Boundary terms in a cluster bound for the Emery model on the CuO chain

Spin-½ holes move on an infinite one-dimensional lattice with sites A and B in each cell. A is copper, and the rest oxygen. Each cell's bonds, with the far end's cell offset in brackets, are A–B, B–A(1). Each site has two bonds.

  H = Σ_bonds [−t T_ij + V n_i n_j] + Σ_sites [U d_i + ε n_i],

with T_ij = Σ_σ (c†_iσ c_jσ + h.c.), n_i = n_i↑ + n_i↓ and d_i = n_i↑ n_i↓. Here t = 1 and V = 1; U = 10, ε = 0 on A; U = 0, ε = 4 on B. There are n = 5/8 holes per site, or 5/4 per cell, and e is the ground-state energy per site.

Take the cluster A0 B0 A1 B1 A2 B2, with sites numbered 1 to 6 in that order. Sites are named by position, so B1 is site B of cell 1. Which equalities between the means of equivalent operators raise its lower bound on e most, once the weights of H's own terms are optimized?

Bounds are rounded outwards (lower ones down, upper ones up). Gaps and percentages come from the printed numbers.

Averaging a ground state over the lattice's symmetries keeps its energy and gives equivalent terms equal means. So if a cluster operator h has the same total coefficient, for each type of term, as one cell of H − μ Σ n_i, then 2e − 1.25μ = ⟨h⟩, which is at least the lowest level λ of h over all sectors of particle number and Sᶻ. Each bound has its own best μ, and a cluster's means refer to a mixture of the lowest states of h with the right density. The cluster has the bonds 12 23 34 45 56. Equal weights give
  h = −0.4(T_12 + T_23 + T_34 + T_45 + T_56) + (10/3)(d_1 + d_3 + d_5) + 0.4(n_1 n_2 + n_2 n_3 + n_3 n_4 + n_4 n_5 + n_5 n_6) + (4/3)(n_2 + n_4 + n_6) − μ[(1/3)(n_1 + n_2 + n_3 + n_4 + n_5 + n_6)],
and e ≥ 0.27271 at μ ≈ 4.08. The largest sector has 400 states. Some of the means that should agree are (uncertified)
  d_1 0.003, d_3 0.012, d_5 0.063;
  n_2 0.150, n_4 0.241, n_6 0.604;
  T_12 0.536, T_23 0.543, T_34 0.506, T_45 0.717, T_56 1.194;
  n_1 n_2 0.078, n_2 n_3 0.074, n_3 n_4 0.168, n_4 n_5 0.157, n_5 n_6 0.415;
  n_1 0.939, n_3 0.903, n_5 0.914.
The optimized weights, at μ = 4.45, round to
  h = −0.19 T_12 − 0.4 T_23 − 0.68 T_34 − 0.58 T_45 − 0.15 T_56 + 0.51 d_1 + 5.75 d_3 + 3.74 d_5 − 0.32 n_1 n_2 + n_2 n_3 + 0.45 n_3 n_4 + 0.08 n_4 n_5 + 0.79 n_5 n_6 − 0.19 n_2 + 0.34 n_4 − 0.6 n_6 − 0.01 n_1 − 2.72 n_3 − 1.72 n_5.
With 0, 1, 2, … holes the lowest levels are about 0.00, −2.93, −4.81, −4.885, −4.890, −4.83, −4.68, −4.44, −4.26, −3.47, −1.76, 2.13, 8.20. The proved minimum gives e ≥ [−4.88997 + 4.45 × 1.25]/2 ≥ 0.33626. A separate certificate, not shown, has less rounded coefficients, and its own minimum over all particle numbers gives 0.33706.

Upper bounds come from trial states. Uncorrelated sites, filled at random so as to minimize just the on-site terms, have energy 0.75. A Hartree–Fock state (local spins up to 0.44, a net spin of 0.19 per site) gives e ≤ 0.44445. Matrix-product states of bond dimension 16, 40 and 100 give e ≤ 0.36630, 0.36425 and 0.36389. A gap is the distance from a lower bound to 0.36389, relative to the energy 0.75 − 0.36389 = 0.38611 gained over the uncorrelated sites.

If operators F and G are equivalent in the lattice, a multiple of F − G may be added to h, and the best one forces ⟨F⟩ = ⟨G⟩. We write S_i for the spin at i, X_ij = Σ_σ (c†_iσ c_jσ + h.c.) n_i,−σ, Y_ij = Σ_σ (c†_iσ c_jσ + h.c.)(n_i,−σ − n_j,−σ)², S_ij = ½ c†_i σ c_j + h.c. (σ being the Pauli matrices) and R_kij = c†_k↑ c†_k↓ (c_i↓ c_j↑ + c_j↓ c_i↑) + h.c. For the five types of operator whose means disagree most, among simple ones on up to three orbitals, imposing just the most violated relation gives
  Y_56 − Y_12, with mean 0.119: e ≥ 0.34131;
  S_1·S_23 − S_3·S_12, with mean 0.068: e ≥ 0.33942;
  X_65 − X_21, with mean 0.067: e ≥ 0.33920;
  S_3·S_25 − S_3·S_14, with mean 0.058: e ≥ 0.33835;
  T_36 − T_25, with mean 0.058: e ≥ 0.33748.
Each step below makes such trials and keeps the best, reoptimizing all coefficients. An arrow is a translation, and ~ another symmetry.
step | F | G | their sites | ⟨F⟩, ⟨G⟩ before | both after | lower bound | its rise as a share of the starting gap
1 | Y_56 | Y_12 | A2 B2 → A0 B0 | 0.412, 0.293 | 0.341 | 0.34131 | 16%
2 | S_5·S_36 | S_3·S_14 | A2 A1 B2 → A1 A0 B1 | −0.157, −0.205 | −0.170 | 0.34212 | 3.0%
3 | X_21 | X_65 | B0 A0 → B2 A2 | 0.153, 0.129 | 0.145 | 0.34334 | 4.5%
4 | Y_23 | Y_45 | B0 A1 → B1 A2 | 0.350, 0.325 | 0.336 | 0.34393 | 2.2%
5 | S_1·S_23 | S_3·S_45 | A0 B0 A1 → A1 B1 A2 | −0.178, −0.207 | −0.194 | 0.34413 | 0.7%
6 | R_645 | R_234 | B2 B1 A2 ~ B0 A1 B1 | 0.120, 0.099 | 0.106 | 0.34450 | 1.4%
7 | S_1·S_24 | S_3·S_46 | A0 B0 B1 → A1 B1 B2 | 0.035, 0.014 | 0.032 | 0.34487 | 1.4%
8 | S_3·S_45 | S_3·S_12 | A1 B1 A2 ~ A1 A0 B0 | −0.192, −0.212 | −0.195 | 0.34513 | 1.0%
9 | n_3 T_24 | n_5 T_46 | A1 B0 B1 → A2 B1 B2 | 0.209, 0.191 | 0.199 | 0.34527 | 0.5%
10 | X_31 | X_13 | A1 A0 ~ A0 A1 | 0.150, 0.132 | 0.140 | 0.34537 | 0.4%
11 | R_235 | R_635 | B0 A1 A2 ~ B2 A1 A2 | 0.055, 0.044 | 0.049 | 0.34544 | 0.3%
12 | n_5 T_36 | n_3 T_14 | A2 A1 B2 → A1 A0 B1 | 0.004, −0.009 | 0.001 | 0.34549 | 0.2%
13 | n_6 T_35 | n_4 T_13 | B2 A1 A2 → B1 A0 A1 | 0.133, 0.119 | 0.125 | 0.34559 | 0.4%
14 | R_456 | R_423 | B1 A2 B2 ~ B1 B0 A1 | 0.115, 0.108 | 0.111 | 0.34572 | 0.5%
15 | n_5 T_14 | n_1 T_25 | A2 A0 B1 ~ A0 B0 A2 | 0.038, 0.025 | 0.032 | 0.34576 | 0.1%

At step 4 the largest mismatch, 0.036 between n_5 S_1·S_3 and n_1 S_3·S_5, would have gained 0.00005, against 0.00059 for the one kept.

Optimizing the weights of H's terms imposes 14 relations and gives 0.33706. Whole families, with P_ij = c†_i↑ c†_i↓ c_j↓ c_j↑ + h.c., add to that:
family | more relations | lower bound | share of that gap closed
+ S_k·S_ij | 28 | 0.34494 | 29%
+ X_ij | 20 | 0.34435 | 27%
+ n_k S_i·S_j | 28 | 0.34313 | 23%
+ S_i·S_j | 8 | 0.34304 | 22%
+ Y_ij | 8 | 0.34289 | 22%
+ n_i d_j | 20 | 0.34219 | 19%
+ R_kij | 28 | 0.34139 | 16%
+ n_k T_ij | 28 | 0.34075 | 14%
+ P_ij | 8 | 0.33961 | 10%
+ n_k n_i n_j | 8 | 0.33926 | 8.2%
+ n_i n_j | 4 | 0.33924 | 8.1%
+ d_k T_ij | 28 | 0.33879 | 6.4%
+ d_k S_i·S_j | 28 | 0.33870 | 6.1%
+ T_ij | 4 | 0.33783 | 2.9%
+ d_i d_j | 8 | 0.33713 | 0.3%
+ the families on up to two orbitals together | 82 | 0.34657 | 35%
The first eight families' largest mismatches at the optimized weights are S_1·S_23 −0.168 against S_3·S_12 −0.236; X_65 0.186 against X_21 0.119; n_1 S_3·S_4 −0.099 against n_3 S_5·S_6 −0.138; S_1·S_2 −0.091 against S_5·S_6 −0.148; Y_56 0.412 against Y_12 0.293; n_1 d_2 0.012 against n_5 d_6 0.002; R_645 0.141 against R_423 0.111; n_5 T_36 0.039 against n_3 T_25 −0.016.
The family d_i, with two relations, gains next to nothing alone and has no row. The last row took 29 s from a warm start, and the 15 chosen relations reach 91% of its gain over their starting point.

The gap 0.01732 of the best bound splits among the terms of H by the difference of their uncertified means:
term | coefficient per site | mean in the bound | in the best trial state | part of the gap
d_i on A | 5 | 0.03296 | 0.03168 | −0.00640
n_i on B | 2 | 0.32056 | 0.31416 | −0.01280
T_ij | −1 | 0.69433 | 0.65828 | 0.03605
n_i n_j | 1 | 0.23496 | 0.23545 | 0.00049
These approximate parts add up to 0.01734.

Result: 0.34657 ≤ e ≤ 0.36389, a gap of 4.5%. The lower bound comes from adding the families on up to two orbitals together, by a separate certificate that is not shown. The best mean-field energy found, 0.44445, is too high by 0.08056 to 0.09788.